Consistent marginals for the spin-½ Heisenberg AB₃ chain

Each cell n ∈ ℤ has spins aₙ, bₙ, cₙ and dₙ of length ½ (ħ = 1), and

H = Σₙ [aₙ·bₙ + aₙ·cₙ + aₙ·dₙ + bₙ·aₙ₊₁ + cₙ·aₙ₊₁ + dₙ·aₙ₊₁].

Bound the ground-state energy per cell, e, by requiring a cluster's density matrix to look translation invariant.

Gaps and percentages come from the printed, rounded numbers, unless stated otherwise.

On the consecutive sites a₁, b₁, c₁, d₁, a₂, b₂, c₂, d₂ (written a₁…d₂), sharing each term equally among its copies gives

K = (1/2) (a₁·b₁ + a₂·b₂ + a₁·c₁ + a₂·c₂ + a₁·d₁ + a₂·d₂) + b₁·a₂ + c₁·a₂ + d₁·a₂,

whose translates add up to H. The lowest sectors of K begin at −1.75 for total spin 0 (14 multiplets), −1.952 for 1 (28) and −2.136 for 2 (20). The lowest is a root of 8λ³ + 8λ² − 18λ + 3. So e ≥ −2.136 (bounds are verified and rounded outwards). Averaged over translations, the true state has the same reduced density matrix (marginal) on a₁…d₁ and a₂…d₂, and minimizing ⟨K⟩ under that condition raises the bound to −2. To see what matters, each row below requires one more operator to have the same mean on all its copies in the cluster. Each was picked for its gain and simplicity, from up to 13 tried at that step.

operator | copies' means in the previous optimal density matrix | e ≥ | part of the full gain so far | lost if only this row is dropped (from unrounded values)
aₙ·bₙ | −0.41, −0.25 | −2.115 | 15% | 61%
aₙ·cₙ | −0.45, −0.25 | −2.083 | 39% | 61%
aₙ·dₙ | −0.53, −0.25 | −2 | 100% | 61%

The multipliers of these conditions add terms that cancel between translates. Rounded, they give the certificate

K′ = a₂·b₂ + a₂·c₂ + a₂·d₂ + b₁·a₂ + c₁·a₂ + d₁·a₂.

The cluster also holds a₁, which this operator leaves free but the sectors count. The lowest sectors of K′ begin at −1.5 for total spin 1, −2 for 2 and −2 for 3. So e ≥ −2.

Matrix-product states of bond dimension χ give e ≤ −1.828 (χ = 2), −1.9671 (χ = 4) and −1.9672 (χ = 8 to 32). The best product state found has −1.5000, so the correlation energy is about 0.4672. The table's three lower bounds impose no condition, equal means for the terms of H, and equal marginals. The gap from the third to −1.9672 is given relative to the correlation energy.

best cluster tried of each length | states | no condition | terms of H | marginals | gap | time
a₁…a₂ | 32 | −2.5 | −2.5 | −2.5 | 114% | 0.06 s
a₁…b₂ | 64 | −2.396 | −2.391 | −2.391 | 91% | 0.08 s
a₁…d₂ | 256 | −2.136 | −2 | −2 | 7.0% | 0.1 s
b₁…b₃ | 512 | −2.102 | −2.000 | −1.990 | 4.9% | 0.1 s
b₁…c₃ | 1024 | −2.053 | −1.997 | −1.986 | 4.0% | 0.3 s
a₁…c₃ | 2048 | −2.118 | −1.997 | −1.979 | 2.5% | 1 s
a₁…d₃ | 4096 | −2.069 | −1.983 | −1.9716 | 0.94% | 5 s

Hence −1.9716 ≤ e ≤ −1.9672. The lower bound comes from the marginals on a₁…d₃, by a separate certificate that is not printed. On a₁…d₃, operators outside H close 72% of the gap left at −1.983.

uncertified mean | optimum on 8 spins | on 12 | trial state
each of aₙ·bₙ, aₙ·cₙ, aₙ·dₙ, bₙ·aₙ₊₁, cₙ·aₙ₊₁ and dₙ·aₙ₊₁ | −0.333 | −0.329 | −0.328